Extinction rate of a population with dormancy

Each site of an infinite chain is empty (0) or holds a particle (active, A, or dormant, D). Strings of adjacent sites change as follows:
A → 0 at rate 1
A → D at rate 0.5
D → A at rate 2
A0 → AA and 0A → AA at rate 0.5 each
Bound the gap α above the empty state: the supremum of the rates at which the mean particle number decays exponentially from every finite start.

Bounds are rounded outwards (lower ones down, upper ones up). The percentage width comes from the printed bounds.

Let [w] count the occurrences of a pattern w, with * for any site, and let a prime denote the expected rate of change. Empty sites can be eliminated, as in [A0] = [A] − [AA] − [AD]. Then
[A]′ = −0.5[A] + 2[D] − [AA] − 0.5[AD] − 0.5[DA]
[D]′ = 0.5[A] − 2[D]
[AA]′ = [A] − 4[AA] + 1.5[AD] + 1.5[DA] + [A*A] − [AAA] − [ADA]
[AD]′ = 0.5[AA] − 3.5[AD] + 2[DD] + 0.5[A*D] − 0.5[AAD] − 0.5[ADD]
[DA]′ = 0.5[AA] − 3.5[DA] + 2[DD] + 0.5[D*A] − 0.5[DAA] − 0.5[DDA]
[DD]′ = 0.5[AD] + 0.5[DA] − 4[DD]

Lower bounds. These equations need not close. It is enough to find a combination F, at least a multiple of the particle number, with F′ ≤ −γF in every finite configuration; then α ≥ γ.
- F = [A] + [D] has F′ = −[AA] − 0.5[AD] − 0.5[DA]. On the configurations A, D, AA, AD, DA, DD, −F′/F is 0, 0, 0.50, 0.25, 0.25, 0. In general −F′ = [AA] + 0.5[AD] + 0.5[DA] ≥ 0, which does not show decay.
- F = 85[A] + 100[D] − 32[AA] − 34[AD] − 34[DA] − 37[DD] = 53[A] + 63[D] + 32[0A] + 35[0D] + [AD] + 2[D0] has F′ = −24.5[A] − 30[D] + 9[AA] + 10[AD] + 10[DA] + 12[DD] − 32[A*A] − 17[A*D] + 32[AAA] + 17[AAD] + 32[ADA] + 17[ADD] − 17[D*A] + 17[DAA] + 17[DDA]. On the configurations A, D, AA, AD, DA, DD, −F′/F is 0.29, 0.30, 0.29, 0.29, 0.29, 0.29. In general −F′ − 0.28F = 0.66[A] + 0.36[D] + 0.04[0A] + 1.2[0D] + 0.72[AD] + 0.44[D0] + 32[A0A] + 17[A0D] + 17[D0A] ≥ 0, so α ≥ 0.28.

Upper bounds. Ending the process once its particles span more than 2 sites only speeds the decay. The shapes A, D, AA, AD, DA, DD then have the generator G = [[−2.5,0.5,1,0,0,0], [2,−2,0,0,0,0], [2,0,−4,0.5,0.5,0], [0,1,2,−4,0,0.5], [0,1,2,0,−4,0.5], [0,0,0,2,2,−4]]. The vector f = (27, 42, 27, 36, 36, 44) has −Gf = (19.5, 30, 18, 26, 26, 32) ≤ 0.728f, so α ≤ 0.728. Widths 1, 2, 3, 5, 7 with f optimized give 1.22, 0.711, 0.499, 0.361, 0.326 (the last in 2 s).

An F with F′ ≥ −γF likewise gives α ≤ γ. Linear programs over the patterns up to each length, verified in integers, give:
length | α ≥ | α ≤ | seconds
1 | none | 0.720 | 0.1
2 | 0.291 | 0.441 | 0.2
3 | 0.308 | 0.368 | 0.2
4 | 0.310 | 0.339 | 0.6
5 | 0.311 | 0.326 | 7

So 0.311 ≤ α ≤ 0.326, a width of 4.6% of the upper bound. Of the lengths tried, 2 is the first to prove exponential extinction.